Free energy of the hard-core lattice gas on the Shastry–Sutherland lattice with two types of bond

The infinite Shastry–Sutherland lattice has sites A, B, C and D in each cell (x,y). With a bare letter meaning cell 0, the bonds of type 1 are the translates of A–B, A–B(−1,0), A–C, A–C(0,−1), B–D, B–D(0,−1), C–D and C–D(−1,0); those of type 2 are the translates of A–D(−1,−1) and B–C. Each site holds n = 0 or 1 particles. The Boltzmann weight has a factor (1 − nᵢnⱼ) for each bond of type 1, (10/11)^(nᵢnⱼ) for each bond of type 2 and 4^nᵢ for each site. Z sums these weights on a box of N sites with free boundaries. Bound p = lim (ln Z)/N, which is −βf per site.

Bounds are rounded outwards (lower ones down, upper ones up). Gaps and percentages come from the printed numbers.

Give the states 0, 1 independent probabilities (1, 0) on A and D; (1/5, 4/5) on B and C, which breaks no exclusion. By Gibbs–Bogoliubov, p is at least any state's entropy plus its mean log weight, here 0.2502 + (4/25) ln(10/11) + (2/5) ln 4, so p ≥ 0.7894.

Order the sites by y, then x, then letter, and write the weight as a product of one factor W per site, which depends on that site and on a few earlier ones, its shield. Summing over the last site turns its W into a number R(shield), and so on backwards, so each site multiplies Z by between min R and max R. Moving a positive factor from some sites in one W to their translates in another leaves p unchanged, and can make R more even. Each site is numbered 0, and its shield 1, 2, … is the first k of its list, but always includes those before the semicolon, with which it interacts.
A: B(−1,0), C(0,−1), D(−1,−1); D(−1,0), D(0,−1), C(1,−1), D(1,−1), C(2,−1), C(−1,0), D(−2,0)
B: A, D(0,−1); C(1,−1), D(−1,0), D(1,−1), C(2,−1), D(2,−1), C(−1,0), C(3,−1), D(−2,0)
C: B, A, D(−1,0); C(−1,0), C(1,−1), D(1,−1), D(−2,0), C(2,−1), D(0,−1), C(−2,0)
D: C, B; C(1,−1), D(1,−1), D(−1,0), D(0,−1), C(2,−1), C(−1,0), D(2,−1), D(−2,0)
States that break an exclusion within the shield cannot occur, and are left out.

With nothing moved, only the sites that interact with site 0 matter.
A: With the exclusion already obeyed on 1–3 and 2–3, W = (1 − n₀n₁)(1 − n₀n₂) · (10/11)^(n₀n₃) · 4^n₀, so R(000) = 1 + 4 = 5, R(001) = 1 + 40/11 = 51/11, R(010) = R(100) = R(110) = 1.
B: W = (1 − n₀n₁)(1 − n₀n₂) · 4^n₀, so R(00) = 1 + 4 = 5, R(01) = R(10) = R(11) = 1.
C: With the exclusion already obeyed on 1–2, W = (1 − n₀n₂)(1 − n₀n₃) · (10/11)^(n₀n₁) · 4^n₀, so R(000) = 1 + 4 = 5, R(100) = 1 + 40/11 = 51/11, and otherwise R = 1.
D: W = (1 − n₀n₁)(1 − n₀n₂) · 4^n₀, so R(00) = 1 + 4 = 5, R(01) = R(10) = R(11) = 1.
Hence 1 × 1 × 1 × 1 ≤ e^(4p) ≤ 5 × 5 × 5 × 5, and 0.000 ≤ p ≤ 1.610.

At k = 2, move factors from 1 of A to 0 of B; 2 of A to 0 of C; 2 of C to 0 of A; 3 of C to 0 of D; 2 of D to 0 of B; 1 of D to 0 of C and 1,2 of D to 0,1 of C.
A: With the exclusion already obeyed on 1–3 and 2–3, W = (1 − n₀n₁)(1 − n₀n₂) · (10/11)^(n₀n₃) · 4^n₀ · (7/4)^(−n₀ + n₁ + n₂), so R(000) = 1 + 16/7 = 23/7, R(001) = 1 + 160/77 = 237/77, R(010) = R(100) = 7/4, R(110) = 49/16.
B: W = (1 − n₀n₁)(1 − n₀n₂) · 4^n₀ · (4/7)^n₀ · (2/7)^n₀, so R(00) = 1 + 32/49 = 81/49, R(01) = R(10) = R(11) = 1.
C: With the exclusion already obeyed on 1–2, W = (1 − n₀n₂)(1 − n₀n₃) · (10/11)^(n₀n₁) · 4^n₀ · (4/7)^(n₀ − n₂) · (5/3)^n₃ · (2/7)^(n₀ − n₀n₁), so R(000) = 1 + 32/49 = 81/49, R(001) = R(101) = 5/3, R(010) = 7/4, R(011) = 35/12, R(100) = 1 + 160/77 = 237/77.
D: W = (1 − n₀n₁)(1 − n₀n₂) · 4^n₀ · (3/5)^n₀ · (7/2)^(n₁ − n₁n₂ + n₂), so R(00) = 1 + 12/5 = 17/5, R(01) = R(10) = R(11) = 7/2.
Hence 7/4 × 1 × 81/49 × 17/5 ≤ e^(4p) ≤ 23/7 × 81/49 × 237/77 × 7/2, and 0.571 ≤ p ≤ 1.018.

At k = 3, move factors from 1 of A to 0 of B; 2 of A to 0 of C; 2 of D to 0 of B; 1 of D to 0 of C; 1,2 of A to 0,3 of B and 1,2 of D to 0,1 of C.
A: With the exclusion already obeyed on 1–3 and 2–3, W = (1 − n₀n₁)(1 − n₀n₂) · (10/11)^(n₀n₃) · 4^n₀ · 5^(n₁ − n₁n₂ + n₂), so R(001) = 1 + 40/11 = 51/11, and otherwise R = 5.
B: With the exclusion already obeyed on 2–3, W = (1 − n₀n₁)(1 − n₀n₂) · 4^n₀ · (1/5)^(2n₀ − n₀n₃), so R(000) = 1 + 4/25 = 29/25, R(001) = 1 + 4/5 = 9/5, and otherwise R = 1.
C: With the exclusion already obeyed on 1–2, W = (1 − n₀n₂)(1 − n₀n₃) · (10/11)^(n₀n₁) · 4^n₀ · (1/5)^(2n₀ − n₀n₁), so R(000) = 1 + 4/25 = 29/25, R(100) = 1 + 8/11 = 19/11, and otherwise R = 1.
D: W = (1 − n₀n₁)(1 − n₀n₂) · 4^n₀ · 5^(n₁ − n₁n₂ + n₂), and R = 1 + 4 = 5 always.
Hence 51/11 × 1 × 1 × 5 ≤ e^(4p) ≤ 5 × 9/5 × 19/11 × 5, and 0.785 ≤ p ≤ 1.089.

Next, arbitrary moved factors are optimized for each side separately, the lower one by a local search. The upper bound is then the Markov entropy decomposition, which replaces the entropy per site by that of a site given its shield. Gaps are relative to Δ ≈ 0.801, the midpoint of the best bounds.
k | shield states | p ≥ | p ≤ | gap/Δ | time
2 | 19 | 0.792 | 0.894 | 13% | 0.2 s
3 | 25 | 0.794 | 0.859 | 8.1% | 0.2 s
4 | 41 | 0.794 | 0.837 | 5.4% | 0.3 s
5 | 69 | 0.795 | 0.818 | 2.9% | 0.4 s
6 | 104 | 0.796 | 0.814 | 2.2% | 0.4 s
7 | 170 | 0.796 | 0.812 | 2.0% | 0.5 s
8 | 273 | 0.797 | 0.810 | 1.6% | 0.8 s
9 | 425 | 0.7971 | 0.8063 | 1.1% | 1 s
10 | 690 | 0.7972 | 0.8051 | 0.99% | 2 s

The Bethe approximation, 0.7948, lies 0.30% of Δ below the best lower bound. At k = 9, the upper bound is 1.610 with nothing moved, 0.9299 with one-site factors, 0.8204 with pairs, 0.8068 with triples and 0.8063 with four-site factors, as with all factors.

The local distribution that attains the k = 10 upper bound has, uncertified, ⟨nᵢnⱼ⟩ = 0.257 on type 2 and ⟨nᵢ⟩ = 0.364, against 0.320 and 0.400 in the product state. With the weight 4^(nᵢ) changed to w^(nᵢ), w = 16/5 gives p ≤ 0.7267 and w = 5 gives p ≤ 0.8893. As p is convex in ln w, with slope ⟨nᵢ⟩, chords to p ≥ 0.7972 prove 0.315 ≤ ⟨nᵢ⟩ ≤ 0.413, averaged over sites.